Barta's bound for the Heisenberg model on a 19-site fragment of the honeycomb lattice

For 19 spins 1/2, H = Σ Sᵢ·Sⱼ over 22 bonds: 1–3, 2–3, 2–5, 3–6, 4–5, 4–9, 5–10, 6–7, 6–11, 7–12, 8–9, 9–13, 10–11, 10–14, 11–15, 12–16, 13–14, 14–17, 15–16, 15–18, 17–18, 18–19. Bound the lowest energy E with total Sᶻ = 3/2, and the step from E to the lowest energy with Sᶻ = 5/2.

Bounds are rounded outwards (lower ones down, upper ones up) unless marked “about”. Errors and the step's range come from the printed bounds.

Rotating the sublattice {3,5,7,9,11,14,16,18} by π about z (Marshall) makes every exchange element −1/2, so E ≥ min Hψ/ψ for any ψ > 0 on the 75,582 configurations with 8 spins down. By Lieb–Mattis the ground state has spin (11 − 8)/2 = 3/2, so E is its energy. If a counts antiparallel bonds, ψ = 1 has Hψ/ψ = 5.5 − a. As a is at most 22 and averages 22×2×8×11/(19×18) = 1936/171, −16.5 ≤ E ≤ −5.821.

Take ψ = tᵃ with t = 1.38. Exchanging an antiparallel bond's spins adds −½t^(the change in a) to the diagonal energy. The worst configuration at each a:
a | configurations | down spins of the worst | Hψ/ψ
22 | 1 | {3,5,7,9,11,14,16,18} | −5.5 − ½(5t⁻² + 10t⁻³ + 7t⁻⁴) ≥ −9.681
20 | 5 | {1,5,7,9,11,14,16,18} | −4.5 − ½(t² + 2t⁻¹ + 5t⁻² + 7t⁻³ + 5t⁻⁴) ≥ −9.511
19 | 36 | {3,5,6,9,12,14,15,18} | −4 − ½(4 + 4t⁻¹ + 5t⁻² + 6t⁻³) ≥ −9.904
18 | 140 | {3,5,7,9,10,14,16,18} | −3.5 − ½(t⁴ + 6t⁻¹ + 7t⁻² + 4t⁻³) ≥ −10.087
17 | 502 | {3,5,6,7,9,14,15,18} | −3 − ½(2t² + t + 3 + 2t⁻¹ + 3t⁻² + 6t⁻³) ≥ −9.749
16 | 1535 | {3,5,7,8,10,14,16,18} | −2.5 − ½(t⁴ + t² + 2t + 4t⁻¹ + 6t⁻² + 2t⁻³) ≥ −10.051
15 | 3536 | {3,4,6,7,9,14,16,18} | −2 − ½(t⁴ + t³ + t + 4 + 2t⁻¹ + 3t⁻² + 3t⁻³) ≥ −9.901
14 | 6735 | {1,5,7,8,10,14,16,18} | −1.5 − ½(t⁴ + 2t² + 4t + 2t⁻¹ + 4t⁻² + t⁻³) ≥ −9.943
13 | 10,394 | {1,5,9,10,11,12,15,18} | −1 − ½(2t⁴ + t² + 3t + 2 + 2t⁻¹ + 2t⁻² + t⁻³) ≥ −10.089
12 | 12,592 | {1,5,7,8,10,12,14,18} | −0.5 − ½(t⁴ + t³ + 3t² + 3t + 1 + t⁻¹ + t⁻² + t⁻³) ≥ −9.870
11 | 12,918 | {3,4,6,9,11,15,16,17} | −½(t⁴ + 2t³ + 2t² + 3t + 2 + t⁻¹) ≥ −9.779
10 | 11,163 | {2,3,6,9,11,13,15,18} | 0.5 − ½(t⁴ + 4t³ + t² + 2t + 2) ≥ −9.902
9 | 8203 | {2,3,6,9,11,13,15,16} | 1 − ½(2t⁴ + 3t³ + 2t² + t + 1) ≥ −9.664
8 | 4703 | {1,4,5,7,10,12,14,17} | 1.5 − ½(t⁴ + 5t³ + 2t²) ≥ −8.788
7 | 2110 | {1,4,5,10,11,12,15,16} | 2 − ½(3t⁴ + 2t³ + 2t²) ≥ −7.973
6 | 783 | {4…11} | 2.5 − ½(3t⁴ + 2t³ + t²) ≥ −6.521
5 | 191 | {1…5,17,18,19} | 3 − ½(3t⁴ + 2t³) ≥ −5.069
4 | 29 | {1…6,10,11} | 3.5 − ½(2t⁴ + 2t³) ≥ −2.755
3 | 6 | {1…5,8,9,13} | 4 − ½(2t⁴ + t³) ≥ −0.941
So E ≥ −10.089. Raising t worsens the row a = 13, and lowering it a = 18. Numerically, those values of a hold 3.9% and 12% of the true state's weight.

For comparison, H is the sum of the stars of 2 and 3 bonds around {3,5,7,9,11,14,16,18}, with the minima −(2 + 2)/4 and −(3 + 2)/4, so E ≥ −2×1 − 6×1.25 = −9.5.

The eigenvector certifies −8.70268 ≤ E ≤ −8.70267. Barta's and Rayleigh's bounds, each optimized, with parameters counted after symmetry and errors relative to that upper end:
  tᵃ (1 parameter, 0.1 s): −10.087 (16%) and −8.114 (6.8%)
  a factor per bond and site (23 parameters, 0.6 s): −9.365 (7.6%) and −8.331 (4.3%)
  + pairs at distance 2 (42 parameters, 0.9 s): −9.250 (6.3%) and −8.506 (2.3%)
  + all pairs (93 parameters, 10 s): −9.051 (4.0%) and −8.604 (1.1%)
Rayleigh's best t is about 1.591, and at its unrounded value Barta's bound is about −15.3.

With 7 spins down, such functions give [−8.432, −8.003]. So by them alone the step lies between −8.432 + 8.604 = 0.172 and −8.003 + 9.051 = 1.048. That sector's eigenvector certifies [−8.07438, −8.07437], and the two eigenvectors narrow the difference to [0.62829, 0.62831].